Temple's inequality by Wick ordering in two dimensions

(a) A particle in two dimensions has H = −∇² + V with V = x⁴ + x²y²/5 + y⁴ + x²y/10 + y² (ħ²/2m = 1). E₀ is its lowest energy. Enclose E₀ from the mean and variance of H in a Gaussian.
(b) As in (a), with V = x⁴ + x²y²/2 + y⁴ + x²y/10 + y².
(c) As in (a), with V = x⁴ + x²y² + y⁴ + x²y/10 + y².

Bounds are rounded outwards (lower ones down, upper ones up), and energy variances are rounded up. Gaps and percentages come from the rounded numbers as printed.

(a) The ground state is unchanged by every reversal of coordinates that keeps V; let E₁ be the next such level. With V₀ = x² + 9y²/4,
  V − V₀ = (x² + y²/10 + y/20 − 1/2)² + (99/100)(y² − y/198 − 70/99)² + (49/198)(y + 17/196)² − 1171/1568
V₀'s first such excited state is the one that grows as y times its Gaussian, at 1 + 3/2 + 3 = 11/2, so E₁ ≥ 11/2 − 1171/1568 > 47/10 = ρ. If E₁ ≥ ρ, then (H − E₀)(H − ρ) ≥ 0, so a state of mean energy η < ρ and variance σ² gives Temple's bounds η − σ²/(ρ − η) ≤ E₀ ≤ η.

If a Gaussian φ² gives x the variance α, the Wick powers :x²: = x² − α, :x³: = x³ − 3αx and :x⁴: = x⁴ − 6αx² + 3α² are orthogonal, with ⟨(:xⁿ:)²⟩ = n!αⁿ. Mixed powers are their products. In them, the constant term of Hφ/φ is η and the rest gives σ².

Take φ = e^(−x² − y²), with variances (1/4, 1/4). Then
  Hφ/φ = x⁴ + x²y²/5 + y⁴ + x²y/10 − 4x² − 3y² + 4
    = :x⁴: + (1/5):x²y²: + :y⁴: + (1/10):x²y: − (49/20):x²: − (29/20):y²: + (1/40):y: + 211/80
  σ² = (3/32) + (1/5)²(1/64) + (3/32) + (1/10)²(1/32) + (49/20)²(1/8) + (29/20)²(1/8) + (1/40)²(1/4) ≤ 1.21
with 62% of that from :x²:. So η = 211/80 and E₀ ≥ 211/80 − 1.21/(47/10 − 211/80) = 2461/1200 > 2.050.

Take φ = e^(−3x²/4 − 5y²/6), with variances (1/3, 3/10). Then
  Hφ/φ = x⁴ + x²y²/5 + y⁴ + x²y/10 − 9x²/4 − 16y²/9 + 19/6
    = :x⁴: + (1/5):x²y²: + :y⁴: + (1/10):x²y: − (19/100):x²: + (4/45):y²: + (1/30):y: + 188/75
  σ² = (8/27) + (1/5)²(1/25) + (243/1250) + (1/10)²(1/15) + (19/100)²(2/9) + (4/45)²(9/50) + (1/30)²(3/10) ≤ 0.503
with 59% of that from :x⁴:. So η = 188/75 and E₀ ≥ 188/75 − 0.503/(47/10 − 188/75) > 2.277.

So 2.277 ≤ E₀ ≤ 2.507, a gap of 9.3% of the zero-point energy. Numerically (uncertified) E₀ ≈ 2.4743. On the same scale the lower bounds 2.050 and 2.277 miss it by 17% and 8.0%, and the upper bounds 2.638 and 2.507 by 6.6% and 1.3%.

(b) With V₀ = x² + 9y²/4,
  V − V₀ = (x² + y²/4 + y/20 − 1/2)² + (15/16)(y² − y/75 − 2/3)² + (371/1500)(y + 25/371)² − 991/1484
V₀'s first such excited state is the one that grows as y times its Gaussian, at 1 + 3/2 + 3 = 11/2, so E₁ ≥ 11/2 − 991/1484 > 24/5 = ρ.

Take φ = e^(−x² − y²), with variances (1/4, 1/4). Then
  Hφ/φ = x⁴ + x²y²/2 + y⁴ + x²y/10 − 4x² − 3y² + 4
    = :x⁴: + (1/2):x²y²: + :y⁴: + (1/10):x²y: − (19/8):x²: − (11/8):y²: + (1/40):y: + 85/32
  σ² = (3/32) + (1/2)²(1/64) + (3/32) + (1/10)²(1/32) + (19/8)²(1/8) + (11/8)²(1/8) + (1/40)²(1/4) ≤ 1.14
with 62% of that from :x²:. So η = 85/32 and E₀ ≥ 85/32 − 1.14/(24/5 − 85/32) > 2.124.

Take φ = e^(−5x²/6 − 5y²/6), with variances (3/10, 3/10). Then
  Hφ/φ = x⁴ + x²y²/2 + y⁴ + x²y/10 − 25x²/9 − 16y²/9 + 10/3
    = :x⁴: + (1/2):x²y²: + :y⁴: + (1/10):x²y: − (149/180):x²: + (31/180):y²: + (3/100):y: + 1531/600
  σ² = (243/1250) + (1/2)²(81/2500) + (243/1250) + (1/10)²(27/500) + (149/180)²(9/50) + (31/180)²(9/50) + (3/100)²(3/10) ≤ 0.527
with 37% of that from :x⁴:. So η = 1531/600 and E₀ ≥ 1531/600 − 0.527/(24/5 − 1531/600) > 2.317.

So 2.317 ≤ E₀ ≤ 2.552, a gap of 9.4% of the zero-point energy. Numerically (uncertified) E₀ ≈ 2.5058. On the same scale the lower bounds 2.124 and 2.317 miss it by 15% and 7.5%, and the upper bounds 2.657 and 2.552 by 6.0% and 1.8%.

(c) With V₀ = x² + 9y²/4,
  V − V₀ = (x² + y²/2 + y/20 − 1/2)² + (3/4)(y² − y/30 − 2/3)² + (37/150)(y + 5/148)² − 691/1184
V₀'s first such excited state is the one that grows as y times its Gaussian, at 1 + 3/2 + 3 = 11/2, so E₁ ≥ 11/2 − 691/1184 > 49/10 = ρ.

Take φ = e^(−x² − y²), with variances (1/4, 1/4). Then
  Hφ/φ = x⁴ + x²y² + y⁴ + x²y/10 − 4x² − 3y² + 4
    = :x⁴: + :x²y²: + :y⁴: + (1/10):x²y: − (9/4):x²: − (5/4):y²: + (1/40):y: + 43/16
  σ² = (3/32) + (1/64) + (3/32) + (1/10)²(1/32) + (9/4)²(1/8) + (5/4)²(1/8) + (1/40)²(1/4) ≤ 1.04
with 61% of that from :x²:. So η = 43/16 and E₀ ≥ 43/16 − 1.04/(49/10 − 43/16) = 31399/14160 > 2.217.

Take φ = e^(−5x²/6 − 5y²/6), with variances (3/10, 3/10). Then
  Hφ/φ = x⁴ + x²y² + y⁴ + x²y/10 − 25x²/9 − 16y²/9 + 10/3
    = :x⁴: + :x²y²: + :y⁴: + (1/10):x²y: − (61/90):x²: + (29/90):y²: + (3/100):y: + 779/300
  σ² = (243/1250) + (81/2500) + (243/1250) + (1/10)²(27/500) + (61/90)²(9/50) + (29/90)²(9/50) + (3/100)²(3/10) ≤ 0.524
with 37% of that from :x⁴:. So η = 779/300 and E₀ ≥ 779/300 − 0.524/(49/10 − 779/300) > 2.369.

So 2.369 ≤ E₀ ≤ 2.597, a gap of 8.9% of the zero-point energy. Numerically (uncertified) E₀ ≈ 2.5556. On the same scale the lower bounds 2.217 and 2.369 miss it by 13% and 7.3%, and the upper bounds 2.688 and 2.597 by 5.2% and 1.6%.